Density-matrix conditions for a seven-site cluster with 10 bonds in the Hubbard model

The seven sites have one orbital each, and the 10 bonds are 1–2–…–7, 1–3, 1–6, 1–7 and 5–7. The Hamiltonian is H = −Σ tᵢⱼhᵢⱼ + U Σ nᵢ↑nᵢ↓, where hᵢⱼ = Σσ (c†ᵢσ cⱼσ + h.c.) hops along a bond. The hopping tᵢⱼ is 2 on 1–6 and 1–7, and 1 on the other bonds, with U = 4.

We bound E₀, the lowest energy of this finite lattice model with seven electrons and any spin, by minimizing ⟨H⟩ under conditions that every two-electron density matrix obeys. The dual solutions are verified in interval arithmetic.

Bounds are rounded outwards (lower ones down, upper ones up). Gaps, gains and their percentages come from the printed numbers.

The one-electron levels are −4.008, −1.361, −1, 0.742, 1, 1.671 and 2.956, so seven free electrons leave an open shell, with one in the orbital at 0.742. The best determinant found gives E₀ ≤ −5.828 and a Lanczos vector of spin 1/2 over 1225 determinants gives E₀ ≤ −6.648, a correlation energy of 0.820.

Averaged over spin rotations and the symmetry (6↔7), the one- and two-electron density matrices have 437 distinct entries, which fix ⟨H⟩ and are tied by ⟨Σnᵢ⟩ = 7 and ⟨c†c(Σnᵢ − 7)⟩ = 0. Condition D asks for ⟨A†A⟩ ≥ 0 for every combination A of products cc, which gives blocks of 28 singlet and 21 triplet pairs. Alone, it lets all 21 electron pairs take the ground state of two electrons with the one-body terms divided by 6. That energy is at least −1.0823 for a singlet and −0.8949 for a triplet, so E₀ ≥ 21×(−1.0823) = −22.7283. This puts 6.25 electrons in one orbital.

Q does the same for c†c†, and G for c†c less a constant, with 49 charge and 49 spin operators. T1 and T2 ask for ⟨A†A + AA†⟩ ≥ 0 with A made of ccc or of c†cc, in which three-electron terms cancel; T2 has 343 spin-½ and 147 spin-3/2 operators. Symmetry splits the blocks further.

conditions | largest block | seconds | E₀ ≥ | gap/correlation energy
DQ | 22 | 0.09 | −8.178 | 187%
DG | 37 | 0.2 | −7.157 | 62%
DQG | 37 | 0.2 | −7.005 | 44%
DQG + T1 | 76 | 0.4 | −6.775 | 15%
DQG + T2 terms within a bond | 51 | 0.3 | −7.005 | 44%
DQG + T2 terms on any two sites | 99 | 0.6 | −6.901 | 31%
DQG + T1 + T2 | 234 | 6.1 | −6.715 | 8.2%
DQG at Sᶻ = ½, without the spin average | 73 | 2.2 | −6.878 | 28%

The optima found violate the missing conditions by these lowest eigenvalues, for A with a unit vector of coefficients over distinct products of spin orbitals.

optimum | Q (singlet, triplet) | G (charge, spin) | T1 (spin ½, 3/2) | T2 (spin ½, 3/2)
D | −2.3, −2.3 | −2.7, −16 | −2.4, −2.4 | −16, −16
DQ | imposed | −0.32, −0.33 | −0.12, −0.074 | −0.43, −0.36
DG | −0.041, −0.030 | imposed | −0.052, −0.044 | −0.071, −0.052
DQG | imposed | imposed | −0.046, −0.032 | −0.046, −0.036
DQG + T1 | imposed | imposed | imposed | −0.012, −0.011

A most violated T2 operator at the DQG optimum has 2%, 36% and 62% of its weight on one, two and three sites. Of the 0.290 that T1 and T2 gain together, T1 alone brings 79% and T2 within bonds 0%. Taking one block out of DQG lowers its unrounded bound by 0.275 for G's spin block, 0.179 for D's singlets, 0.103 for Q's singlets, 0.092 for G's charge block and 0.004 for Q's triplets, and by under 0.001 for D's triplets. Some of the uncertified optimal moments compare with the symmetry-averaged trial state's as follows.

moment | DQ | DQG | all five | trial state
⟨n₁⟩ | 0.964 | 0.950 | 0.941 | 0.936
⟨n₂⟩ | 0.987 | 0.967 | 0.940 | 0.929
⟨n₃⟩ | 1.004 | 0.993 | 0.971 | 0.960
⟨n₄⟩ | 1.045 | 1.048 | 1.032 | 1.027
⟨n₅⟩ | 1.033 | 1.020 | 0.999 | 0.994
⟨n₁↑n₁↓⟩ | 0.086 | 0.131 | 0.147 | 0.154
⟨n₂↑n₂↓⟩ | 0.062 | 0.078 | 0.076 | 0.076
⟨n₃↑n₃↓⟩ | 0.082 | 0.109 | 0.109 | 0.104
⟨n₄↑n₄↓⟩ | 0.103 | 0.135 | 0.129 | 0.127
⟨n₅↑n₅↓⟩ | 0.097 | 0.113 | 0.109 | 0.109
⟨h₁₂⟩ | 0.714 | 0.710 | 0.681 | 0.665
⟨h₁₃⟩ | 0.497 | 0.494 | 0.406 | 0.378
⟨h₁₆⟩ | 1.016 | 1.060 | 1.116 | 1.150
⟨h₂₃⟩ | 1.192 | 1.091 | 1.208 | 1.274
⟨h₃₄⟩ | 0.982 | 0.972 | 0.917 | 0.874
⟨S₁·S₂⟩ | −0.210 | −0.136 | −0.111 | −0.092
⟨S₁·S₃⟩ | −0.082 | −0.038 | −0.001 | 0.010
⟨S₁·S₆⟩ | −0.415 | −0.221 | −0.230 | −0.232
⟨S₂·S₃⟩ | −0.608 | −0.346 | −0.397 | −0.430
natural occupation 3 | 1.864 | 1.753 | 1.733 | 1.742
natural occupation 4 | 0.724 | 0.807 | 0.948 | 1.000
natural occupation 5 | 0.370 | 0.422 | 0.313 | 0.260

As the electron number N varies, the first three rungs give these lower bounds.

N | best determinant | trial spin | E₀ ≤ | DQ | DG | DQG | last gap/correlation energy
3 | −8.177 | 1/2 | −8.443 | −8.670 | −8.479 | −8.469 | 9.8%
4 | −8.891 | 1 | −9.194 | −9.632 | −9.286 | −9.272 | 26%
5 | −8.689 | 1/2 | −9.405 | −10.253 | −9.621 | −9.574 | 24%
6 | −7.851 | 0 | −8.821 | −10.098 | −9.058 | −9.004 | 19%
7 | −5.828 | 1/2 | −6.648 | −8.178 | −7.157 | −7.005 | 44%
8 | −3.069 | 0 | −3.802 | −4.977 | −4.530 | −4.093 | 40%
9 | 0.732 | 1/2 | 0.206 | −0.633 | −0.991 | 0.001 | 39%